Diffusion coefficient of a generalized exclusion process with up to 2 particles a site

Each site of an infinite chain holds 0 to 2 particles. Strings of adjacent sites change at these rates:
10 ⇌ 01: 3 both ways
11 ⇌ 02: 2 both ways
20 ⇌ 11: 2 both ways
21 ⇌ 12: 1 both ways
In equilibrium the sites are independent, and 0, 1, 2 have probabilities 1/3, 1/3, 1/3. Particles are conserved, so there is no gap: if nothing else is conserved, hydrodynamics predicts that a wave of small wave number k relaxes at the rate Dk². Bound the Green–Kubo coefficient D.

Bounds are rounded outwards (lower ones down, upper ones up). Percentages come from the printed bounds, and the one after “at least” is rounded down.

The density is 1, and the particle number's variance per site is χ = 2/3. By the Varadhan–Spohn formula, Dχ is the infimum of ΣPc(d + δG)². The sum is over the forward moves, of probability P, rate c and particle displacement d, and δG is the change in any weighted count G of local patterns. G = 0 gives Dχ ≤ (1/9)(3) + (1/9)(2) + (1/9)(2) + (1/9) = 8/9, so D ≤ 4/3.

Upper bounds. Let N count a pattern, with * for any site. Scaling one count optimally removes b²/A, where b = ΣPc·d·δG and A = ΣPc·δG². For G = N(12) − N(21), the flux Pc splits by (d, δG) as (1, −1): 16/81, (1, 0): 32/81, (1, 1): 20/81, (1, 2): 4/81. The distinct gains from a pattern of up to 3 sites that contains no 0, alone or less its mirror image:
G | b | A | D ≤
N(12) | 2/27 | 28/81 | 1.310
N(112) | 2/81 | 196/729 | 1.330
N(122) | 2/81 | 100/729 | 1.327
N(12) − N(21) | 4/27 | 52/81 | 1.283
N(112) − N(211) | 4/81 | 244/729 | 1.323
N(122) − N(221) | 4/81 | 172/729 | 1.318

Lower bounds. Take other reversible rates a, of either sign, on the same moves, such that forward minus backward rates in a window equal h(window less its last site) − h(window less its first). Then ΣPa·δG = 0 for every G, and Cauchy–Schwarz gives Dχ ≥ (ΣPad)²/Σ(Pa²/c).
With each rule padded to 2 sites, take a = 3 for 10→01, 4 for 11→02, 4 for 20→11, 1 for 21→12. Then h = 3[1] + 4[2], where brackets test a pattern. So Dχ ≥ (4/3)²/(20/9), and D ≥ 6/5.
With each rule padded to 4 sites, take a = 15 for 0100→0010, 18 for 0101→0011, 13 for 0102→0012, 18 for 1100→1010, 21 for 1101→1011, 16 for 1102→1012, 13 for 2100→2010, 16 for 2101→2011, 11 for 2102→2012, 14 for 0110→0020, 16 for 0111→0021, 17 for 0112→0022, 12 for 1110→1020, 14 for 1111→1021, 15 for 1112→1022, 10 for 2110→2020, 12 for 2111→2021, 13 for 2112→2022, 14 for 0200→0110, 12 for 0201→0111, 10 for 0202→0112, 16 for 1200→1110, 14 for 1201→1111, 12 for 1202→1112, 17 for 2200→2110, 15 for 2201→2111, 13 for 2202→2112, 3 for 0210→0120, 5 for 0211→0121, 4 for 0212→0122, 5 for 1210→1120, 7 for 1211→1121, 6 for 1212→1122, 4 for 2210→2120, 6 for 2211→2121, 5 for 2212→2122. Then h = 15[*1*] + 3[*11] − 2[*12] + 14[*2*] + 2[*21] + 3[*22] − 3[1*1] + 2[1*2] + 3[11*] − 4[111] − 7[112] + 2[12*] + 3[121] − 4[122] + 2[2*1] + 4[2*2] − 2[21*] − 7[211] − 3[212] + 3[22*] − 4[221] − 7[222]. So Dχ ≥ (16/3)²/(8153/243), and D ≥ 1.271.

Optimizing over all patterns, or all such rates, within a window:
sites | independent choices of a | D ≥ | D ≤ | seconds
2 | 2 | 1.200 | 1.2821 | <0.01
3 | 2 | 1.200 | 1.2796 | 0.01
4 | 8 | 1.2721 | 1.27916 | 0.1
5 | 16 | 1.2735 | 1.27910 | 0.7
6 | 54 | 1.27826 | – | 0.5

So 1.27826 ≤ D ≤ 1.27910, a width of 0.066% of the upper bound. The uncorrelated estimate G = 0 is too high by at least 4.2%. With the same rates at other densities (a on 5 sites, G on 4):
density | bound from G = 0 | D ≥ | D ≤
11/91 | 2.373 | 2.362 | 2.364
5/13 | 1.819 | 1.777 | 1.783
21/13 | 1.091 | 1.061 | 1.063
171/91 | 1.017 | 1.010 | 1.011